Building the Kantorovich potential of three electrons on 6 sites of a square lattice

A finite lattice model has three electrons, at most one per site. The sites are A (1,0), B (2,0), C (0,1), D (1,1), E (2,1), F (1,2):

    A B
  C D E
    F

The Coulomb pair energy 100/r is rounded to w = 100, 71, 50, 45 at squared distances r² = 1, 2, 4, 5. The mean occupations are ρ = A 0.4, B 0.7, C 0.3, D 0.4, E 0.7, F 0.5. A plan is a mixture of configurations (lists of occupied sites) with these means, and V is the least mean repulsion of any plan. No quantum state with these occupations has less.

The pair energies are
    B  C   D   E   F
A 100 71 100  71  50
B     45  71 100  45
C        100  50  71
D            100 100
E                 71

Given any potential u on the sites, call a configuration's repulsion minus its sum of u its net energy. If c is the lowest of the 20 net energies, averaging gives V ≥ c + Σ u_i ρ_i. Start from the Hartree potential Σ_{j≠i} w_ij ρ_j, rounded: u = A 206, B 174, C 170, D 240, E 189, F 163. The lowest is ACE, with c = 192 − 206 − 170 − 189 = −373, so V ≥ −373 + 565 = 192.

If every lowest configuration has at most k electrons in a set S, but ρ(S) > k, raising u on S by δ gains δ(ρ(S) − k), until a fuller configuration ties. Each step scans many sets for an S with a large gain. It lists the configurations that are lowest, then one that ties with them soonest and its present net energy.
1. S = BE has ρ = 1.4 but gets 1 from ACE. BCE has 2 there, at 195 − 174 − 170 − 189 = −338, so δ = 35. Now u = (206, 209, 170, 240, 224, 163), c = −408, V ≥ 206.
2. S = ABDF has ρ = 2 but gets 1 from ACE, BCE. BCD has 2 there, at 216 − 209 − 170 − 240 = −403, so δ = 5. Now u = (211, 214, 170, 245, 224, 168), c = −413, V ≥ 211.
3. S = AB has ρ = 1.1 but gets 1 from ACE, BCD, BCE. ABD has 2 there, at 271 − 211 − 214 − 245 = −399, so δ = 14. Now u = (225, 228, 170, 245, 224, 168), c = −427, V ≥ 212.4.
4. S = DEF has ρ = 1.6 but gets 1 from ABD, ACE, BCD, BCE. BDE has 2 there, at 271 − 228 − 245 − 224 = −426, so δ = 1. Now u = (225, 228, 170, 246, 225, 169), c = −428, V ≥ 213.
5. S = F has ρ = 0.5 but gets none from ABD, ACE, BCD, BCE, BDE. ABF has 1 there, at 195 − 225 − 228 − 169 = −427, so δ = 1. Now u = (225, 228, 170, 246, 225, 170), c = −428, V ≥ 213.5.

The lowest configurations can now be mixed into ρ, and such a plan attains the bound:
probability | configuration | repulsion | sum of u
0.2 | AEF | 71 + 50 + 71 = 192 | 620
0.2 | BCE | 45 + 100 + 50 = 195 | 623
0.2 | BDE | 71 + 100 + 100 = 271 | 699
0.2 | BDF | 71 + 45 + 100 = 216 | 644
0.1 | ABF | 100 + 50 + 45 = 195 | 623
0.1 | ACE | 71 + 71 + 50 = 192 | 620
Hence V = 0.2·192 + 0.2·195 + 0.2·271 + 0.2·216 + 0.1·195 + 0.1·192 = 213.5, which is 68.98 below the mean field, Σ_{i<j} w_ij ρ_i ρ_j = 282.48. Relative to that 68.98, the gap was 31% initially, 11% after step 1, 1.6% after step 3 and 0.72% after step 4.

An error in the potential leaves the bound valid, at this price:
change | a lowest configuration | change in c | change in Σ u_i ρ_i | loss
u_B + 5 | ABD | −5 | 3.5 | 1.5
u_B − 5 | ACE | 0 | −3.5 | 3.5
u_E + 5 | ACE | −5 | 3.5 | 1.5
u_E − 5 | ABD | 0 | −3.5 | 3.5
u_F + 5 | ABF | −5 | 2.5 | 2.5
u_F − 5 | ABD | 0 | −2.5 | 2.5
u_A + 5 | ABD | −5 | 2 | 3
u_A − 5 | BCD | 0 | −2 | 2